# Anderson's bound from overlapping clusters, with boundary terms: one C–O π bond and four lone pairs of the molecule NC(=O)F with its C–F bond stretched to 3.30 Å

The molecule CH₂FNO (SMILES NC(=O)F), with its C–F bond stretched from 1.37 to 3.30 Å. It lies in the xy plane. Bond lengths in Å: C–O 1.18. We keep 10 electrons in 6 atom-centred combinations of RHF/cc-pVDZ orbitals, and freeze the other 22. They are 1 = s(F), 2 = sp(C), 3 = p(O), 4 = pz(F), 5 = p(F), 6 = p′(F). Only the Coulomb integrals (pp|qq) and the larger exchange integrals (pq|pq) are kept, and the mean field of the others is included in h. Off-diagonal elements of h that are smaller than 40 millihartree are dropped.

H = Σ h_pq E_pq + ½ Σ (pq|rs) (E_pq E_rs − δ_qr E_ps), where E_pq = a†_p↑ a_q↑ + a†_p↓ a_q↓. It is defined by these rounded integrals, in units of 5 millihartree, with h_pq = h_qp and (pq|rs) = (qp|rs) = (rs|pq). Any others are zero.
h11 = −1372, h22 = −486, h33 = −478, h44 = −1192, h55 = −1192, h66 = −1150, h23 = 35, h26 = −10
(11|11) = 179, (11|22) = 36, (11|33) = 26, (11|44) = 170, (11|55) = 170, (11|66) = 163, (22|22) = 135, (22|33) = 76, (22|44) = 35, (22|55) = 35, (22|66) = 38, (33|33) = 166, (33|44) = 26, (33|55) = 26, (33|66) = 28, (44|44) = 175, (44|55) = 158, (44|66) = 151, (55|55) = 175, (55|66) = 151, (66|66) = 161
(14|14) = 34, (15|15) = 34, (16|16) = 33, (45|45) = 9, (46|46) = 8, (56|56) = 8

Proved bounds are rounded outwards, and the gaps between them come from the printed numbers. Means, estimates and other approximate numbers below are rounded one at a time, so a list of them can miss its exact total in the last digit, and one that shows as zero may just be small. The bounds and gains that are used to compare choices come from unrounded coefficients, so a proof with rounded ones can differ from them. Choices that are combined are tuned again together, so their gains do not simply add.

The aim is to bound the lowest energy E of 10 electrons from below. If H is a sum of terms H_c on small clusters, and each has the lowest level e_c, then every H_c − e_c is a sum of squares, and E ≥ Σ e_c. Let z1 = E_11 − 1 be the excess of electrons in orbital 1, S1 its spin, T12 = E_12 + E_21 a hop and P12 = (E_12² + E_21²)/2 a pair hop, and so on.

## A trial state

For an upper bound use a Gutzwiller state ψ. Start from the determinant with these molecular orbitals, given as unnormalized combinations of orbitals 1 to 6:
two electrons in each of (1, 0, 0, 0, 0, 0), (0, −1, 2, 0, 0, 0), (0, 0, 0, 1, 0, 0), (0, 0, 0, 0, 1, 0) and (0, 1, 0, 0, 0, 10)
Expand it in occupations of the original orbitals, and multiply each term by g_p for every doubly occupied p, with g = (1, 0.8, 0.5, 1, 1, 0.2).
Summing exactly over its determinants gives ⟨z⟩ ≈ (1.00, −0.13, 0.34, 1.00, 1.00, 0.79) and E ≤ −5964.69.

## Making H short-ranged

Choose a few clusters so that every hop and exchange integral lies in one, preferring those whose couplings are strong and share an orbital: A = {1, 4, 5}, B = {1, 4, 6}, C = {1, 5, 6} and D = {2, 3, 6}. We allow at most four clusters of three orbitals, and stop sooner if an extra one would add little in that respect.
In terms of the z, H has the constant −4644, the linear terms −768 z1 − 198.5 z2 − 213 z3 − 590 z4 − 590 z5 − 563 z6, and the repulsion ½ Σ J_pq z_p z_q, with J_pq = (pp|qq) − ½ (pq|pq) for p ≠ q and J_pp = (pp|pp). An exchange integral also contributes (pq|pq)(P_pq − 2 S_p·S_q). The repulsion reaches beyond the clusters, so split it into a part that fits inside them and a long-ranged part W(z) that is a sum of squares when the charges add up to zero. The more is kept inside, the less is lost with W. Tuned numerically for clusters that share each term equally, and rounded, the part inside is
102.7 z2² + 127.2 z3² + 9.3 z4² + 9.3 z5² + 7.2 z6² + 2.2 z1 z6 + 155.5 z2 z3 − z3 z6 + 2.7 z4 z5 + 3.3 z4 z6 + 3.3 z5 z6
Exact elimination shows that the rest, W, is nonnegative for charges that add up to zero. So W(z − m) ≥ 0 for m = (1, −0.1, 0.3, 1, 1, 0.8), which is near ⟨z⟩ and has the same sum as z. Dropping that square leaves W(z) − W(z − m), which has at most a constant and terms that are linear in z. Since Σ z = 4, we can also take a tuned chemical potential μ = 11.3 from every linear term and put it in the constant, which matters because the number of electrons in a cluster is not fixed. Then
H ≥ −5708.547 − 174.66 z1 − 90.21 z2 − 141.67 z3 − 21.84 z4 − 21.84 z5 − 20.42 z6 + 102.7 z2² + 127.2 z3² + 9.3 z4² + 9.3 z5² + 7.2 z6² + 2.2 z1 z6 + 155.5 z2 z3 − z3 z6 + 2.7 z4 z5 + 3.3 z4 z6 + 3.3 z5 z6 − 68 S1·S4 + 34 P14 − 68 S1·S5 + 34 P15 − 66 S1·S6 + 33 P16 + 35 T23 − 10 T26 − 18 S4·S5 + 9 P45 − 16 S4·S6 + 8 P46 − 16 S5·S6 + 8 P56

## Equal shares

Divide each term about equally among the clusters that contain it:
HA = −58.2 z1 − 10.9 z4 − 10.9 z5 + 4.7 z4² + 4.7 z5² − 34 S1·S4 + 17 P14 − 34 S1·S5 + 17 P15 + 2.7 z4 z5 − 18 S4·S5 + 9 P45
HB = −58.2 z1 − 10.94 z4 − 6.8 z6 + 4.6 z4² + 2.4 z6² − 34 S1·S4 + 17 P14 + 1.1 z1 z6 − 33 S1·S6 + 16.5 P16 + 3.3 z4 z6 − 16 S4·S6 + 8 P46
HC = −58.26 z1 − 10.94 z5 − 6.8 z6 + 4.6 z5² + 2.4 z6² − 34 S1·S5 + 17 P15 + 1.1 z1 z6 − 33 S1·S6 + 16.5 P16 + 3.3 z5 z6 − 16 S5·S6 + 8 P56
HD = −90.21 z2 − 141.67 z3 − 6.82 z6 + 102.7 z2² + 127.2 z3² + 2.4 z6² + 155.5 z2 z3 + 35 T23 − 10 T26 − z3 z6

| cluster | lowest level, rounded down, with its three best numbers of electrons |
| --- | --- |
| A | −62.7 with 4 (triplet); −64.4 with 5 (doublet); −67.9 with 6 (singlet) |
| B | −64.54 with 4 (singlet); −64.54 with 5 (doublet); −64.54 with 6 (singlet) |
| C | −64.6 with 4 (singlet); −64.6 with 5 (doublet); −64.6 with 6 (singlet) |
| D | −51.44 with 3 (doublet); −59.28 with 4 (singlet); −43.95 with 5 (doublet) |

So E ≥ −5708.547 − 67.9 − 64.54 − 64.6 − 59.28 = −5964.867.

## Where the clusters disagree

The bound can be low because we dropped a square, or because the separate ground states of the clusters fail to fit together into one state of all the electrons. To fit, they must at least agree about the orbitals that they share. We compare seven types of operator on those orbitals: charges, squared charges, products of charges, hops, spin couplings, pair hops and hops times charges, by which we mean (z_p + z_q) T_pq. The lowest levels are tied in B and C, so there we pick one of the ground states. Here are the means in those ground states, for up to three operators of each type, on which they differ most.

| operator | in each cluster | in ψ |
| --- | --- | --- |
| z6 | 0.00 in B, 0.00 in C, 0.76 in D | 0.79 |
| z6² | 0.00 in B, 0.00 in C, 0.76 in D | 0.79 |

Adding x times an operator to one cluster and taking it from another leaves the sum unchanged. To first order it raises the bound by x times the difference of the means, so it should be added where its mean is larger. But that holds only until another level of a cluster becomes its lowest, which can be almost at once, as tuning μ tends to leave two levels nearly tied. So the means are only a guide. Even operators that aren't in H can be moved.

Here is the bound when some types of operator may be moved in the best way, with μ and the split of the repulsion tuned again each time (computed, not proved). With exactly equal shares it is about −5964.82, and all the types together would give about −5964.82. To find which of them matter, add them one at a time, best first. Stop at four, or once all the rest would gain less than 1 millihartree or 8% of the remaining gap to the upper bound. Besides rounding, two things can make a proof fall short of these bounds: its tuning favours small coefficients, and leaves W a safety margin.

Here moving operators gains too little, so keep the equal shares.

The lower bound is at most 0.18 below the upper bound. Evaluating each nonnegative part in ψ shows where that slack lies.

| part | slack |
| --- | --- |
| the dropped square W(z − m) | 0.04 |
| cluster A, above its lowest level | 0.00 |
| cluster B, above its lowest level | 0.00 |
| cluster C, above its lowest level | 0.00 |
| cluster D, above its lowest level | 0.13 |
| rounding of the total and of the rows above | 0.01 |

## Result

So, rounding outwards, −5964.87 ≤ E ≤ −5964.69 is proved for this Hamiltonian. The window is 0.18 wide (about 0.90 millihartree). Diagonalizing in floating point gives E ≈ −5964.82, which isn't part of the proof.

# The same method for some out-of-plane π and unpaired electrons of Fe(CO)₃ with its C6–O7 bond stretched to 1.60 Å

Fe(CO)₃, trigonal planar at the metal, with its C6–O7 bond stretched from 1.15 to 1.60 Å. It lies in the yz plane. Bond lengths in Å: C2–O3, C4–O5 1.15. We keep 8 electrons in 7 atom-centred combinations of ROHF/6-31G orbitals of the triplet, and freeze the other 60. They are 1 = dxy(Fe), 2 = px(C2), 3 = px(O3), 4 = px(C4), 5 = px(O5), 6 = px(C6), 7 = px(O7). Only the Coulomb integrals (pp|qq) are kept, and the mean field of the others is included in h. Off-diagonal elements of h that are smaller than 30 millihartree are dropped.

H = Σ h_pq E_pq + ½ Σ (pq|rs) (E_pq E_rs − δ_qr E_ps), where E_pq = a†_p↑ a_q↑ + a†_p↓ a_q↓. It is defined by these rounded integrals, in units of 10 millihartree, with h_pq = h_qp and (pq|rs) = (qp|rs) = (rs|pq). Any others are zero.
h11 = −199, h22 = −182, h33 = −201, h44 = −182, h55 = −201, h66 = −177, h77 = −193, h12 = −6, h14 = 6, h23 = −19, h26 = −3, h45 = −19, h46 = −3, h67 = −7
(11|11) = 90, (11|22) = 28, (11|33) = 18, (11|44) = 28, (11|55) = 18, (11|66) = 28, (11|77) = 15, (22|22) = 63, (22|33) = 38, (22|44) = 17, (22|55) = 12, (22|66) = 17, (22|77) = 11, (33|33) = 84, (33|44) = 12, (33|55) = 10, (33|66) = 13, (33|77) = 9, (44|44) = 63, (44|55) = 38, (44|66) = 17, (44|77) = 11, (55|55) = 84, (55|66) = 13, (55|77) = 9, (66|66) = 51, (66|77) = 28, (77|77) = 77

The aim is to bound the lowest energy E of 8 electrons from below.

## A trial state

For an upper bound use a Gutzwiller state ψ. Start from the determinant with these molecular orbitals, given as unnormalized combinations of orbitals 1 to 7:
two electrons in each of (4, 22, 50, 0, 0, 1, 0), (−4, 0, 0, 22, 50, 1, 0) and (0, 1, 0, 1, 0, 18, 50)
one up electron in each of (50, 5, −6, −5, 6, 0, 0) and (0, 4, −3, 4, −3, 50, −19)
Expand it in occupations of the original orbitals, and multiply each term by g_p for every doubly occupied p, with g = (0.4, 0.9, 0.5, 0.9, 0.5, 0.7, 0.85).
Summing exactly over its determinants gives ⟨z⟩ ≈ (−0.02, −0.32, 0.34, −0.32, 0.34, 0.07, 0.92) and E ≤ −1041.53.

## Making H short-ranged

Choose a few clusters so that every hop and exchange integral lies in one, preferring those whose couplings are strong and share an orbital: A = {1, 2, 3, 6}, B = {1, 4, 5, 6} and C = {2, 4, 6, 7}. We allow at most three clusters of four orbitals, and stop sooner if an extra one would add little in that respect.
In terms of the z, H has the constant −945, the linear terms −19 z1 − 27.5 z2 − 59 z3 − 27.5 z4 − 59 z5 − 35.5 z6 − 71.5 z7, and the repulsion ½ Σ J_pq z_p z_q, with J_pq = (pp|qq). The repulsion reaches beyond the clusters, so split it into a part that fits inside them and a long-ranged part W(z) that is a sum of squares when the charges add up to zero. Tuned numerically for clusters that share each term equally, and rounded, the part inside is
25.6 z1² + 4.2 z2² + 20.9 z3² + 4.2 z4² + 20.9 z5² + 4.9 z6² + 26.6 z7² − 8.4 z1 z2 − 14.4 z1 z3 − 8.4 z1 z4 − 14.4 z1 z5 + 2.1 z1 z6 − 10.2 z2 z3 + 3.2 z2 z4 − 7.6 z2 z6 − 2.9 z2 z7 − 6.8 z3 z6 − 10.2 z4 z5 − 7.6 z4 z6 − 2.9 z4 z7 − 6.8 z5 z6 − 4.3 z6 z7
Exact elimination shows that the rest, W, is nonnegative for charges that add up to zero. So W(z − m) ≥ 0 for m = (0, −0.3, 0.3, −0.3, 0.3, 0.1, 0.9), which is near ⟨z⟩ and has the same sum as z. Dropping that square leaves W(z) − W(z − m), which has at most a constant and terms that are linear in z. Since Σ z = 1, we can also take a tuned chemical potential μ = −14.9 from every linear term and put it in the constant, which matters because the number of electrons in a cluster is not fixed. Then
H ≥ −969.736 + 9.59 z1 − 0.09 z2 − 36.42 z3 − 0.09 z4 − 36.42 z5 + 9.71 z6 − 34.89 z7 + 25.6 z1² + 4.2 z2² + 20.9 z3² + 4.2 z4² + 20.9 z5² + 4.9 z6² + 26.6 z7² − 8.4 z1 z2 − 14.4 z1 z3 − 8.4 z1 z4 − 14.4 z1 z5 + 2.1 z1 z6 − 10.2 z2 z3 + 3.2 z2 z4 − 7.6 z2 z6 − 2.9 z2 z7 − 6.8 z3 z6 − 10.2 z4 z5 − 7.6 z4 z6 − 2.9 z4 z7 − 6.8 z5 z6 − 4.3 z6 z7 − 6 T12 + 6 T14 − 19 T23 − 3 T26 − 19 T45 − 3 T46 − 7 T67

## Equal shares

Divide each term about equally among the clusters that contain it:
HA = 4.8 z1 − 36.42 z3 + 3.2 z6 + 12.8 z1² + 2.1 z2² + 20.9 z3² + 1.6 z6² − 8.4 z1 z2 − 6 T12 − 14.4 z1 z3 + 1.1 z1 z6 − 10.2 z2 z3 − 19 T23 − 3.8 z2 z6 − 1.5 T26 − 6.8 z3 z6
HB = 4.79 z1 − 36.42 z5 + 3.2 z6 + 12.8 z1² + 2.1 z4² + 20.9 z5² + 1.6 z6² − 8.4 z1 z4 + 6 T14 − 14.4 z1 z5 + z1 z6 − 10.2 z4 z5 − 19 T45 − 3.8 z4 z6 − 1.5 T46 − 6.8 z5 z6
HC = −0.09 z2 − 0.09 z4 + 3.31 z6 − 34.89 z7 + 2.1 z2² + 2.1 z4² + 1.7 z6² + 26.6 z7² + 3.2 z2 z4 − 3.8 z2 z6 − 1.5 T26 − 2.9 z2 z7 − 3.8 z4 z6 − 1.5 T46 − 2.9 z4 z7 − 4.3 z6 z7 − 7 T67

| cluster | lowest level, rounded down, with its three best numbers of electrons |
| --- | --- |
| A | −33.63 with 3 (doublet); −33.6 with 4 (singlet); −33.6 with 6 (singlet) |
| B | −33.64 with 3 (doublet); −33.6 with 6 (singlet); −33.63 with 8 (singlet) |
| C | −14.18 with 4 (singlet); −13.99 with 5 (doublet); −14.22 with 6 (singlet) |

So E ≥ −969.736 − 33.63 − 33.64 − 14.22 = −1051.226.

## Where the clusters disagree

The bound can be low because we dropped a square, or because the separate ground states of the clusters fail to fit together into one state of all the electrons. Here are the means in those ground states, for up to three operators of each type, on which they differ most.

| operator | in each cluster | in ψ |
| --- | --- | --- |
| z2 | −0.36 in A, 0.47 in C | −0.32 |
| z4 | −0.36 in B, 0.47 in C | −0.32 |
| z6 | −1.00 in A, −1.00 in B, 0.20 in C | 0.07 |
| z2² | 0.46 in A, 0.53 in C | 0.43 |
| z4² | 0.46 in B, 0.53 in C | 0.43 |
| z6² | 1.00 in A, 1.00 in B, 0.29 in C | 0.09 |
| T16 | 0.03 in A, −0.03 in B | 0.00 |
| (z1 + z6) T16 | −0.02 in A, 0.02 in B | 0.00 |
| z2 z6 | 0.36 in A, 0.01 in C | −0.03 |
| T26 | 0.07 in A, 1.02 in C | 0.16 |
| S2·S6 | 0.00 in A, −0.26 in C | 0.00 |
| P26 | 0.00 in A, 0.07 in C | 0.00 |
| (z2 + z6) T26 | −0.06 in A, 0.38 in C | −0.06 |
| z4 z6 | 0.36 in B, 0.01 in C | −0.03 |
| T46 | 0.07 in B, 1.02 in C | 0.16 |
| S4·S6 | 0.00 in B, −0.26 in C | 0.00 |
| P46 | 0.00 in B, 0.07 in C | 0.00 |
| (z4 + z6) T46 | −0.06 in B, 0.38 in C | −0.06 |

Here is the bound when some types of operator may be moved in the best way, with μ and the split of the repulsion tuned again each time (computed, not proved). With exactly equal shares it is about −1050.98, and all the types together would give about −1042.91.

Alone: charges, −1046.63; squared charges, −1046.35; products of charges, −1050.93; hops, −1050.76; spin couplings, −1050.90; pair hops, −1050.97; hops times charges, −1050.81. Take the squared charges.

Adding next: charges, −1043.80; products of charges, −1046.35; hops, −1045.17; spin couplings, −1045.92; pair hops, −1046.30; hops times charges, −1046.10. Take the charges.

Adding next: products of charges, −1043.60; hops, −1042.94; spin couplings, −1043.34; pair hops, −1043.71; hops times charges, −1043.75. Take the hops.

## A second bound

Tuned again for that choice, and rounded, the part inside is
26.7 z1² + 24.4 z2² + 37 z3² + 24.4 z4² + 37 z5² + 15.2 z6² + 32.6 z7² + 4.9 z1 z2 − 2.5 z1 z3 + 4.9 z1 z4 − 2.5 z1 z5 + 6.4 z1 z6 + 26 z2 z3 + 2.9 z2 z4 + z2 z6 + 0.5 z2 z7 − 1.3 z3 z6 + 26 z4 z5 + z4 z6 + 0.5 z4 z7 − 1.3 z5 z6 + 12.1 z6 z7
Exact elimination shows that the new W is also nonnegative for charges that add up to zero. With the same m, and μ = −17.9,
H ≥ −968.328 + 13 z1 + 0.16 z2 − 32.77 z3 + 0.16 z4 − 32.77 z5 − 2.25 z6 − 42.29 z7 + 26.7 z1² + 24.4 z2² + 37 z3² + 24.4 z4² + 37 z5² + 15.2 z6² + 32.6 z7² + 4.9 z1 z2 − 2.5 z1 z3 + 4.9 z1 z4 − 2.5 z1 z5 + 6.4 z1 z6 + 26 z2 z3 + 2.9 z2 z4 + z2 z6 + 0.5 z2 z7 − 1.3 z3 z6 + 26 z4 z5 + z4 z6 + 0.5 z4 z7 − 1.3 z5 z6 + 12.1 z6 z7 − 6 T12 + 6 T14 − 19 T23 − 3 T26 − 19 T45 − 3 T46 − 7 T67

Letting the squared charges, charges and hops move, and rounding, gives
HA = 6.5 z1 − 0.8 z2 − 32.77 z3 + 0.9 z6 + 13.3 z1² + 23 z2² + 37 z3² + 4.9 z1 z2 − 6 T12 − 2.5 z1 z3 + 3.2 z1 z6 + 0.1 T16 + 26 z2 z3 − 19 T23 + 0.5 z2 z6 − 3 T26 − 1.3 z3 z6
HB = 6.5 z1 − 0.8 z4 − 32.77 z5 + 0.9 z6 + 13.4 z1² + 23 z4² + 37 z5² + 4.9 z1 z4 + 6 T14 − 2.5 z1 z5 + 3.2 z1 z6 − 0.1 T16 + 26 z4 z5 − 19 T45 + 0.5 z4 z6 − 3 T46 − 1.3 z5 z6
HC = 0.96 z2 + 0.96 z4 − 4.05 z6 − 42.29 z7 + 1.4 z2² + 1.4 z4² + 15.2 z6² + 32.6 z7² + 2.9 z2 z4 + 0.5 z2 z6 + 0.5 z2 z7 + 0.5 z4 z6 + 0.5 z4 z7 + 12.1 z6 z7 − 7 T67

| cluster | lowest level, rounded down, with its three best numbers of electrons |
| --- | --- |
| A | −31.42 with 3 (doublet); −31.41 with 4 (triplet); −31.45 with 5 (doublet) |
| B | −31.42 with 3 (doublet); −31.41 with 4 (triplet); −31.45 with 5 (doublet) |
| C | −11.33 with 3 (doublet); −11.89 with 4 (singlet); −11.93 with 5 (doublet) |

So E ≥ −968.328 − 31.45 − 31.45 − 11.93 = −1043.158.

The lower bound is at most 1.63 below the upper bound.

| part | slack |
| --- | --- |
| the dropped square W(z − m) | 0.18 |
| cluster A, above its lowest level | 0.36 |
| cluster B, above its lowest level | 0.37 |
| cluster C, above its lowest level | 0.72 |

## Result

So, rounding outwards, −1043.16 ≤ E ≤ −1041.53 is proved for this Hamiltonian. The window is 1.63 wide (about 16 millihartree). Diagonalizing in floating point gives E ≈ −1041.59, which isn't part of the proof.